The spatial extent of HSiO⁻ from energy bounds alone

HSiO⁻ lies in the yz plane, with z pointing from Si to O and H on the +y side. It has Si–H = 1.65 Å, Si–O = 1.58 Å and ∠HSiO = 108°. Ĥ is the Coulomb Hamiltonian of 12 electrons (12 more are frozen) in 9 orbitals: 6a′² 7a′² 8a′² 9a′² 2a″² 10a′² of Hartree–Fock (RHF) in aug-cc-pVDZ, and the 3 virtual combinations closest to the STO-3G space. Its rounded integrals define a finite-basis problem, not the continuum one. Energies are in mEh, with totals counted from E(RHF) = −364.372 Eh. The Fock levels are 6a′ −1004 (83% on O), 7a′ −398 (47% on Si), 8a′ −280 (57% on O), 9a′ −231 (74% on O), 2a″ −214 (81% on O), 10a′ −88 (58% on Si), 3a″ 413 (81% on Si), 11a′ 635 (65% on Si) and 12a′ 751 (72% on Si). Percentages are uncertified weights of orbitals on atoms and, below, of vectors in excitations i → a of the RHF determinant (only the largest are listed).

ψ is the lowest of 1316 ¹A′ states (in Cs), and A is the spatial extent, Σr² over the 12 active electrons, about the centre of nuclear charge (in a₀²). Operators are projected on these states. Enclose ⟨A⟩ in ψ from the concavity of the lowest energy of Ĥ + λA, using a sharp floor under the second level and these trial states, found anew at each λ in fixed orbitals: configuration interaction truncated by excitation rank. Bounds are rounded outwards. Widths are taken from the printed bounds; other table entries, intermediate steps and diagnostics use unrounded values.

As exceptions, the worked example's bounds on ⟨A⟩, its δ, each λ* and ratios quoted in the text come from the printed numbers. The Ritz bound U is rounded up, and Temple's L down.

Shell by shell, RHF gives 2×4.683 (6a′) + 2×8.443 (7a′) + 2×8.591 (8a′) + 2×7.707 (9a′) + 2×6.568 (2a″) + 2×13.671 (10a′) ≈ 99.33. A's spectrum lies between A₋ = 63.6 and A₊ = 112.4. With ψ as a trial state, the lowest ¹A′ level of Ĥ + λ(A − 99.3) obeys E₀(λ) ≤ E₀(0) + λ(⟨A⟩ − 99.3). So ⟨A⟩ is enclosed by a Ritz bound U ≥ E₀(0) and Temple's L = E − σ²/(β − E) ≤ E₀(±λ), where E and σ are a trial state's mean energy and spread. β is the second level (at λ = 0, 80% 2a″ → 3a″) rounded down, and is proved by an untimed Cholesky factorization after lifting the lowest state. λ is in mEh per a₀².

CISDT (396 functions) has U = −60.84. At λ = 10, L = −69.441 − 59.707²/(251 + 69.441) ≈ −80.57, so ⟨A⟩ ≥ 99.3 + (−80.57 + 60.84)/10 ≈ 97.3. At λ = −10, L = −63.655 − 51.569²/(278 + 63.655) ≈ −71.44, so ⟨A⟩ ≤ 99.3 + (−60.84 + 71.44)/10 ≈ 100.4.
λ | E | σ | β | L | ⟨A⟩
−50 | −153.94 | 49.0 | 218 | −160.39 | ≤ 101.3
−20 | −75.97 | 48.2 | 274 | −82.60 | ≤ 100.4
−10 | −63.66 | 51.6 | 278 | −71.44 | ≤ 100.4
−5 | −60.94 | 53.6 | 276 | −69.49 | ≤ 101.1
−2 | −60.55 | 54.9 | 274 | −69.57 | ≤ 103.7
0 | −60.84 | 55.8 | 271 | −70.22 | –
2 | −61.58 | 56.6 | 269 | −71.28 | ≥ 94.0
5 | −63.59 | 57.8 | 263 | −73.83 | ≥ 96.7
10 | −69.44 | 59.7 | 251 | −80.57 | ≥ 97.3
20 | −91.48 | 62.8 | 141 | −108.46 | ≥ 96.9
50 | −355.06 | 179 | −254 | −672.27 | ≥ 87.0

Summed over excited states, the uncertified curvature −E₀″(0) is χ = 2×1.84²/472 (71% 10a′ → 11a′) + 2×3.39²/607 (38% 8a′ → 11a′) + 2×2.74²/701 (48% 7a′ → 11a′) + 2×1.83²/804 (38% 2a″ 10a′ → 3a″ 12a′) + … ≈ 0.114. If the uncertainty δ = U − L(0) = 9.38 and χ stayed constant, ±λ would give a width of 2δ/λ + χλ, which is least, 2.9, at λ* = √(18.76/0.114) ≈ 13. Of the actual 3.1, rounding aside, about 54% comes from the errors of L, 38% from curvature and the rest from the error of U.

For each trial space, trying round λ in a range set by λ*, the excitation gap and A's spread, and with the width in units of 0.308, the distance from RHF's 99.327 to the uncertified true 99.019:
trial | dimension | ms each | δ | λ* | best λ tried | lower | upper | width
RHF | 1 | <0.1 | 330 | 76 | 10, −50 | A₋ | A₊ | 160
CISD | 106 | 1 | 33 | 24 | 10, −20 | 94.5 | 101.9 | 24
CISDT | 396 | 12 | 9.4 | 13 | ±10 | 97.3 | 100.4 | 10
CISDTQ | 891 | 110 | 1.0 | 4.2 | ±5 | 98.50 | 99.50 | 3.2
CISDTQ5 | 1216 | 260 | 0.060 | 1.0 | ±1 | 98.89 | 99.14 | 0.81

From CISDT to CISDTQ5, δ shrinks 160-fold and the width 12-fold. The RHF value, 99.327, is first excluded by CISDTQ5, and that proves that correlation in this space lowers ⟨A⟩ by 0.18 to 0.44 a₀². Of the uncertified shift, −0.308, changes of occupation (chiefly 2a″ −0.039, 10a′ −0.019, 3a″ +0.051, 11a′ +0.025 and 12a′ +0.026) supply −0.223. The other −0.085 is off-diagonal, A_pq times the density matrix, with its largest terms from 8a′–11a′ (2×2.26×(−0.0178) ≈ −0.080), 7a′–11a′ (2×2.18×(−0.0104) ≈ −0.045) and 7a′–12a′ (2×1.82×(−0.0111) ≈ −0.040).

Varying Si–O, with new orbitals, CISDTQ5 gives:
Si–O | RHF value | β − U | δ | λ | lower | upper
1.40 Å | 92.92 | 408 | 0.032 | ±1 | 92.63 | 92.80
1.58 Å | 99.33 | 333 | 0.060 | ±1 | 98.89 | 99.14
1.80 Å | 108.69 | 255 | 0.10 | ±1 | 108.02 | 108.38
2.10 Å | 123.93 | 170 | 0.19 | ±2 | 122.79 | 123.35
2.50 Å | 148.17 | 91 | 0.65 | ±2 | 146.3 | 147.6

So ⟨A⟩ rises at each step from 1.40 Å to 2.50 Å.